Rydberg blockade on an 18-site fragment of the body-centred cubic lattice, at detuning Δ = 0

Among 18 atoms, the blockaded pairs are 1–3, 1–4, 1–6, 1–7, 2–4, 2–5, 2–7, 2–8, 3–9, 3–11, 4–9, 4–10, 4–11, 4–12, 5–10, 5–12, 6–11, 6–13, 7–11, 7–12, 7–13, 7–14, 8–12, 8–14, 9–15, 10–15, 11–15, 11–16, 12–15, 12–16, 13–16, 14–16, 15–17, 15–18, 16–17, 16–18. No such pair may be doubly excited. In units of half the Rabi frequency, H = −Σ σˣᵢ − Δk on the allowed configurations, where k counts excited atoms and Δ = 0. Bound the lowest energy E₀.

Bounds, including those on Hψ/ψ, ⟨k⟩ and the cliques' levels, are rounded outwards (lower ones down, upper ones up). Widths come from the printed bounds.

Keeping the blockade only inside the cliques {1,7}, {2,4}, {3,11}, {5,10}, {6,13}, {8,14}, {9,15}, {12,16}, {17}, {18} enlarges the space, which can only lower the energy. Each clique is then a superatom whose drive grows as √size, with lowest level −√2 > −1.415 and −√1 = −1, so E₀ ≥ −8×1.415 − 2×1 = −13.32.

Off-diagonal elements are ≤ 0, so E₀ ≥ min Hψ/ψ for any ψ > 0 (Barta). The N(k) configurations with k excitations leave at most F(k) atoms free to be excited. Take ψ = 0.75ᵏ. Then Hψ/ψ (last column) is lowest for an excited set that leaves the most free:
k | N | such a set | its free atoms | F | −k/0.75 − 0.75F ≥
0 | 1 | {} | {1…18} | 18 | −13.5
1 | 18 | {17} | {1…14,18} | 15 | −12.59
2 | 117 | {17,18} | {1…14} | 14 | −13.17
3 | 368 | {9,17,18} | {1,2,5,6,7,8,10…14} | 11 | −12.25
4 | 634 | {9,10,17,18} | {1,2,6,7,8,11,12,13,14} | 9 | −12.09
5 | 648 | {1,9,11,13,17} | {2,5,8,10,12,14,18} | 7 | −11.92
6 | 421 | {1,9,11,13,17,18} | {2,5,8,10,12,14} | 6 | −12.5
7 | 182 | {1,9,10,11,13,17,18} | {2,8,12,14} | 4 | −12.34
8 | 53 | {1,2,9…14} | {17,18} | 2 | −12.17
9 | 10 | {1,2,9…14,17} | {18} | 1 | −12.75
10 | 1 | {1,2,9…14,17,18} | {} | 0 | −13.34
So this ψ gives E₀ ≥ −13.50. From above, ψ = 0.75ᵏ weights the rows by N×0.5625ᵏ ≈ 1, 10.1, 37.0, 65.5, 63.5, 36.5, 13.3, 3.24, 0.531, 0.0564, 0.00317. The unrounded weights give ⟨k⟩ ≥ 3.572, so E₀ ≤ −(2/0.75)⟨k⟩ ≤ −9.52.

Now let ψ be any function of k. Barta gives E₀ ≥ −12.25 if every ratio r(k) = ψ(k+1)/ψ(k) has F(k)r(k) ≤ 12.25 − k/r(k−1). Rounding each down:
  r(0) = 12.25/18 → 0.6805
  r(1) = (12.25 − 1/0.6805)/15 → 0.7186
  r(2) = (12.25 − 2/0.7186)/14 → 0.6762
  r(3) = (12.25 − 3/0.6762)/11 → 0.7103
  r(4) = (12.25 − 4/0.7103)/9 → 0.7353
  r(5) = (12.25 − 5/0.7353)/7 → 0.7785
  r(6) = (12.25 − 6/0.7785)/6 → 0.7571
  r(7) = (12.25 − 7/0.7571)/4 → 0.751
  r(8) = (12.25 − 8/0.751)/2 → 0.7987
  r(9) = (12.25 − 9/0.7987)/1 → 0.9816
and finally 12.25 − 10/0.9816 ≈ 2.1 ≥ 0. This is a tridiagonal eigenproblem with squared off-diagonals (k+1)F(k) = 18, 30, 42, 44, 45, 42, 42, 32, 18, 10. Rayleigh's upper bound replaces F(k) by its mean (k+1)N(k+1)/N(k), giving 18, 2²×117/18 ≈ 26.0, 3²×368/117 ≈ 28.3, 4²×634/368 ≈ 27.6, 5²×648/634 ≈ 25.6, 6²×421/648 ≈ 23.4, 7²×182/421 ≈ 21.2, 8²×53/182 ≈ 18.6, 9²×10/53 ≈ 15.3, 10²×1/10 ≈ 10.0.

Or each excited atom brings its own factor:
atoms | neighbours | factor | true occupation ≈
17, 18 | 17: {15,16} | 0.78 | 0.49
3, 5, 6, 8 | 3: {1,9,11} | 0.62 | 0.03
9, 10, 13, 14 | 9: {3,4,15} | 0.78 | 0.44
1, 2 | 1: {3,4,6,7} | 0.78 | 0.40
4, 7 | 4: {1,2,9,10,11,12} | 0.62 | 0.01
11, 12 | 11: {3,4,6,7,15,16} | 0.78 | 0.40
15, 16 | 15: {9,10,11,12,17,18} | 0.62 | 0.002
Of the 2453 configurations, none is worse than the first of these three:
  {3…8,15,16} excited, none free: −8/0.62 ≥ −12.904
  {1,2,9…14,17,18} excited, none free: −10/0.78 ≥ −12.821
  none excited, all free: −10×0.78 − 8×0.62 ≥ −12.760
So E₀ ≥ −12.904, against −13.50 with one factor.

Barta's and Rayleigh's bounds, each optimized separately, with parameters counted after symmetry and widths relative to the 10.2498 that driving provably gains:
  ψ(k), from the two tridiagonal eigenvalues (10 parameters): [−12.2491, −9.6097], 26%
  a factor per excited atom (7 parameters): [−12.8063, −10.2245], 25%
  × a function of k (16 parameters): [−11.6233, −10.2298], 14%
  × a factor per free atom (23 parameters, 0.2 s): [−10.4958, −10.2472], 2.4%
  × second-neighbour pair factors (43 parameters, 0.6 s): [−10.3815, −10.2480], 1.3%
  eigenvector (all 2453 configurations): [−10.2499, −10.2498]

Eigenvectors also give E₀ ≥ −9.2316 at Δ = −0.25 and −11.4737 at 0.25. By concavity in Δ, the ground state's ⟨k⟩ lies between 4(10.2498 − 9.2316) = 4.0728 and 4(11.4737 − 10.2498) = 4.8956.